Certified bond orders and charges of 7-azaindole in the extended Hubbard model

The molecule is C₇H₆N₂, with the SMILES c1cnc2[nH]ccc2c1. Its nine heavy atoms, numbered in that order, have one π orbital each, and the 10 bonds are 1–2–…–9, 1–9 and 4–8. The Hamiltonian is H = −t Σ hᵢⱼ + Σ εᵢnᵢ + U Σ nᵢ↑nᵢ↓ + V Σ (nᵢ − zᵢ)(nⱼ − zⱼ), where hᵢⱼ = Σσ (c†ᵢσ cⱼσ + h.c.) hops along a bond. Here t = 1, U = 6 and V = 1 on the bonds, so energies are in units of t. The site energy εᵢ is −0.5 on nitrogen 3, −4.5 on nitrogen 5, and 0 elsewhere. The core charge zᵢ is 2 on atom 5, and 1 elsewhere.

Consider the lowest state of this finite lattice model with 10 π electrons and total spin S = Sᶻ = 0, or the equal mixture if there are several. We bound its expectation values of 12 local operators X, such as h₆₇, n₅, n₂↑n₂↓ and S₆·S₇. A bond's order is ⟨hᵢⱼ⟩/2.

Bounds are rounded outwards (lower ones down, upper ones up, after a tiny safety margin that can shift even round values). Ratios and percentages come from the printed numbers.

The Hückel levels are −4.939, −2.123, −1.476, −1.040, −0.653, 0.721, 1.013, 1.394 and 2.103, so 10 free electrons close a shell below a gap of 1.374. Atom by atom, the frontier orbitals are (0.10, 0.36, 0.14, −0.34, −0.06, 0.59, 0.45, −0.30, −0.30) at −0.653 and (0.07, 0.45, −0.40, 0.04, 0.08, −0.47, 0.26, 0.29, −0.50) at 0.721. A Lanczos vector of spin 0 over 15,876 determinants shows that the lowest singlet has ⟨H⟩ ≤ −8.1025, against −7.1002 for the best determinant found, a correlation energy of 1.0023. So that singlet's ⟨X⟩ lies between the least and greatest values over all moments that obey its ceiling on ⟨H⟩, make ⟨A†B⟩ a positive semidefinite matrix, and have ⟨A†Z⟩ = 0 for Z = Σnᵢ − 10 and the total Sᶻ and S⁺. They are also invariant under spin rotations. A and B run over 1, cᵢσ, nᵢ, nᵢ↑nᵢ↓, cᵢ↑cᵢ↓ and the spins Sᵢ and the families below, together with adjoints, spin-rotated images and i ↔ j.

level | added | moments | ⟨H⟩ ≥ | room under the ceiling | room/correlation energy | seconds for all X
1 | nᵢ↓cᵢ↑ on the 9 atoms | 378 | −9.8926 | 1.7901 | 179% | 2.9
2 | c†ᵢσ cⱼσ′ and cᵢσ cⱼσ′ on the 10 bonds | 889 | −8.9974 | 0.8949 | 89% | 17
3 | Sᶻᵢcⱼ↑ + S⁻ᵢcⱼ↓ on the 10 bonds; nᵢcⱼ↑ on the 10 bonds | 1974 | −8.4607 | 0.3582 | 36% | 100
4 | stationarity conditions, ⟨[H, A†B]⟩ = 0, true of any eigenstate, for A and B of the form cᵢ↑ or nᵢ↓cᵢ↑ | 2062 | −8.4537 | 0.3512 | 35% | 130

Each end of each interval on ⟨X⟩ has its own verified certificate.

X | free electrons | level 1 | level 2 | level 3 | level 4 | trial state
h₁₂ | 1.303 | [−0.83, 2.00] | [−0.24, 1.83] | [0.163, 1.576] | [0.230, 1.318] | 0.870
h₁₉ | 1.377 | [−0.82, 2.00] | [−0.20, 1.85] | [0.218, 1.624] | [0.304, 1.341] | 0.977
h₂₃ | 1.318 | [−0.82, 2.00] | [−0.21, 1.84] | [0.212, 1.610] | [0.291, 1.338] | 0.969
h₅₆ | 0.490 | [−0.83, 1.77] | [−0.37, 1.41] | [0.028, 1.118] | [0.289, 0.944] | 0.571
h₆₇ | 1.740 | [−0.82, 2.00] | [−0.15, 1.89] | [0.354, 1.711] | [0.488, 1.351] | 1.174
h₆₇ − h₅₆ | 1.250 | [−1.91, 2.34] | [−0.95, 1.82] | [−0.399, 1.399] | [−0.185, 0.935] | 0.603
n₂ | 0.930 | [0.37, 1.68] | [0.60, 1.44] | [0.766, 1.236] | [0.887, 1.127] | 0.992
n₅ | 1.912 | [0.99, 2.01] | [1.23, 2.01] | [1.486, 1.985] | [1.595, 1.918] | 1.839
n₂↑n₂↓ | 0.216 | [−0.01, 0.69] | [−0.01, 0.45] | [0.001, 0.273] | [0.031, 0.203] | 0.078
n₅↑n₅↓ | 0.914 | [0.05, 1.01] | [0.25, 1.01] | [0.499, 0.985] | [0.599, 0.920] | 0.842
S₅·S₆ | −0.023 | [−0.68, 0.68] | [−0.44, 0.12] | [−0.249, 0.059] | [−0.207, 0.043] | −0.034
S₆·S₇ | −0.284 | [−0.75, 0.75] | [−0.74, 0.25] | [−0.694, −0.014] | [−0.628, −0.031] | −0.525

Level 4 proves that the interaction lowers ⟨n₂↑n₂↓⟩. No level proves that bond 6–7 has a higher order than 5–6 or that the interaction lowers ⟨S₆·S₇⟩, as in the trial state. Subtracting level 4's intervals of h₆₇ and h₅₆ would give [−0.456, 1.062], 1.36 times as wide as bounding the difference itself. Stationarity narrows the intervals by 12% for S₆·S₇ up to 49% for n₂.

A worse trial state raises the ceiling. At level 3 the interval for h₅₆ then grows like this:

ceiling raised by | room | interval | width/√room
0 | 0.3582 | [0.028, 1.118] | 1.8
0.4 | 0.7582 | [−0.287, 1.324] | 1.9
1 | 1.3582 | [−0.612, 1.542] | 1.8
5 | 5.3582 | [−1.673, 2.001] | 1.6

From the first row to the third, the width goes as the room to the power 0.51, near the ½ expected if the least energy at fixed ⟨X⟩ is quadratic in ⟨X⟩.